Delsarte–Yudin and Cohn–Woo three-point bounds for 16 particles on the sphere S¹³ with the long-range repulsion −r

N = 16 classical particles lie on the unit sphere in ℝ¹⁴, and r is the chord between two. The energy E sums −r over all 120 pairs, and E₀ is its minimum.

Bounds are rounded outwards (lower ones down, upper ones up). The percentages that pairs and triples leave or close come from the printed bounds.

With t = x·y = 1 − r²/2, a pair has f(t) = −(2 − 2t)^(1/2). The zonal polynomials of S¹³ are P₁ = t, P₂ = (14t² − 1)/13, P₃ = (16t³ − 3t)/13, P₄ = (96t⁴ − 32t² + 1)/65, … By the addition theorem, each structure factor S_k = 1 + (1/8) Σ_pairs P_k(t) is a sum of squares. For h = Σ c_k P_k,
E = 128 c₀ − 8 h(1) + Σ_pairs (f − h) + 8 Σ_(k≥1) c_k S_k,
so E₀ ≥ 128 c₀ − 8 h(1) if h ≤ f and c₁, c₂, … ≥ 0.

Where should h touch f? The uniform moments are ⟨t^j⟩ = 0, 1/14, 0, … If S₁ to S_m vanished, a particle's 15 partners would have Σ t^j = 16⟨t^j⟩ − 1 = −1, 1/7, −1, … up to j = m. Rule m, the Gauss or Radau quadrature for these sums, puts w partners at each root t of a polynomial. As f's derivatives are nonnegative, its Hermite interpolant there is an h ≤ f. Each has c_k ≥ 0, and proves E₀ ≥ 8 Σ w f. The last column is the rule's own 1 + Σ w P_(m+1)(t), which no real configuration can make negative. All entries are calculated from the unrounded t and w.
m | polynomial | t (w) | f(t) | lower bound | S_(m+1)
1 | 15t + 1 | −1/15 (15) | −1.461 | −175.2713 | −0.082
2 | (t + 1)(49t + 3) | −1 (0.09), −0.061 (14.91) | −2.000, −1.457 | −175.2014 | 1.1
At m = 3, 7t² + 91t + 6 has a root outside (−1, 1). Rule 2 has S₄ = 1.3, S₅ = 0.85, S₆ = 1.0, S₇ = 0.94, S₈ = 1.1, and nothing negative up to k = 14, so by duality those degrees add nothing.

For an explicit h of degree 2, round the nodes to −1, −0.05, −0.05 (doubled where h is tangent). Calculated unrounded and shown to 6 decimals, f's divided differences are
order 0: −2, −1.449138, −1.449138
order 1: 0.579855, 0.690066
order 2: 0.116011
h = −2 + 0.579855(t + 1) + 0.116011(t + 1)(t + 0.05)
= −1.414344 + 0.701667t + 0.116011t²
= −1.406058 + 0.701667 P₁ + 0.107725 P₂.
Here f − h = (t + 1)(t + 0.05)² f⁽³⁾(ξ)/6 ≥ 0, h(1) = −0.59667 and E₀ ≥ −175.203.

Could real particles follow rule 2? Call its shells A, B. The polynomials ℓ_a = Σ ℓ_ak P_k that are 1 on shell a and 0 on the others are −0.0652 − 1.0652 P₁, 1.0652 + 1.0652 P₁. Sums of their products would be uniform averages, so a pair in shell c, at t, would carry 16 Σ ℓ_ak ℓ_bk P_k(t)/n_k − ℓ_a(1)δ_bc − ℓ_b(1)δ_ac triangles with the other sides a and b, where n_k = 1, 14 counts harmonics. The table uses the unrounded t and ℓ.
ab on c | Gram determinant | count
AA on A | −4 | 1.032
AB on A | −1.126 | −1.945
BB on A | −0.015 | 16.858
AA on B | −1.126 | −0.011
AB on B | −0.015 | 0.098
BB on B | 0.988 | 13.815
The count is negative for AB on A and AA on B. The count is positive, although a negative determinant forbids the triangle, for AA on A, BB on A and AB on B.

For three distinct particles x, y, z let u = x·y, v = x·z, p = y·z − uv and q = (1 − u²)(1 − v²). The zonal polynomials of the azimuths about x become Q₀ = 1, Q₁ = p, Q₂ = (13p² − q)/12, Q₃ = (5p³ − pq)/4, Q₄ = (85p⁴ − 30p²q + q²)/56, Q₅ = (323p⁵ − 170p³q + 15pq²)/168, … Averaged over triples, M_k[i, j] = 14⟨u^i v^j Q_k⟩ + ⟨u^(i+j) (1 − u²)^k⟩ is positive semidefinite, by the same addition theorem, and the Gram determinant requires q ≥ p². A semidefinite program adds this up to total degree D, and interval arithmetic verifies its bound.
D | moments | nearest shells t (w) with w > 0.06, uncertified | lower bound | seconds
4 | 10 | −1 (0.1), −0.06 (14.7), 0.09 (0.2) | −175.1951 | 0.05
6 | 22 | −0.79 (0.1), −0.07 (13.3), 9×10⁻⁵ (1.5) | −175.1891 | 0.2
8 | 40 | −0.12 (4.8), −0.07 (5.5), −4×10⁻⁵ (4.7) | −175.18181 | 0.4
10 | 66 | −0.11 (7.1), −0.02 (7.7), 0.1 (0.1) | −175.18152 | 0.3
12 | 101 | −0.11 (7.4), −0.02 (7.4), 0.11 (0.1) | −175.18114 | 0.8
14 | 146 | −0.11 (7.2), −0.02 (7.5), 0.11 (0.2) | −175.18107 | 4.8

The best of 1000 numerical descents has, numerically, the same distances around every particle. Its pairs lie at t = −1/7 (×56), 0 (×64), where f = −1.512, −1.414. Its verified energy gives −175.18107 ≤ E₀ ≤ −175.17370. Random positions average −168.084, so the correlation energy (the amount that the upper bound saves) is 7.090. Pairs alone leave 0.39% of the correlation energy. Triples close 22.7% of that at D = 4, 44.4% at D = 6, 70.7% at D = 8, 71.8% at D = 10, 73.1% at D = 12 and 73.4% at D = 14, leaving 0.10%.

At D = 6 the gain over pairs (uncertified) falls to 9% without M₁ and 16% without M₂. It stays above 95% without any one of q ≥ p², M₀ and M₃. At D = 14, S₁ to S₄ are 0, 0.0076, 1.2, 1.2 in the relaxed optimum (where 0 means under 10⁻⁴) and 0, 0, 1.2, 1.2 in the trial. On the trial, the certificate's slack comes from M₂ (94%), penalized triangles (6%) and smaller terms (under 1%). No pair's slack can exceed the gap, so interval bounds on it show that a ground state has every r ≥ 0.33.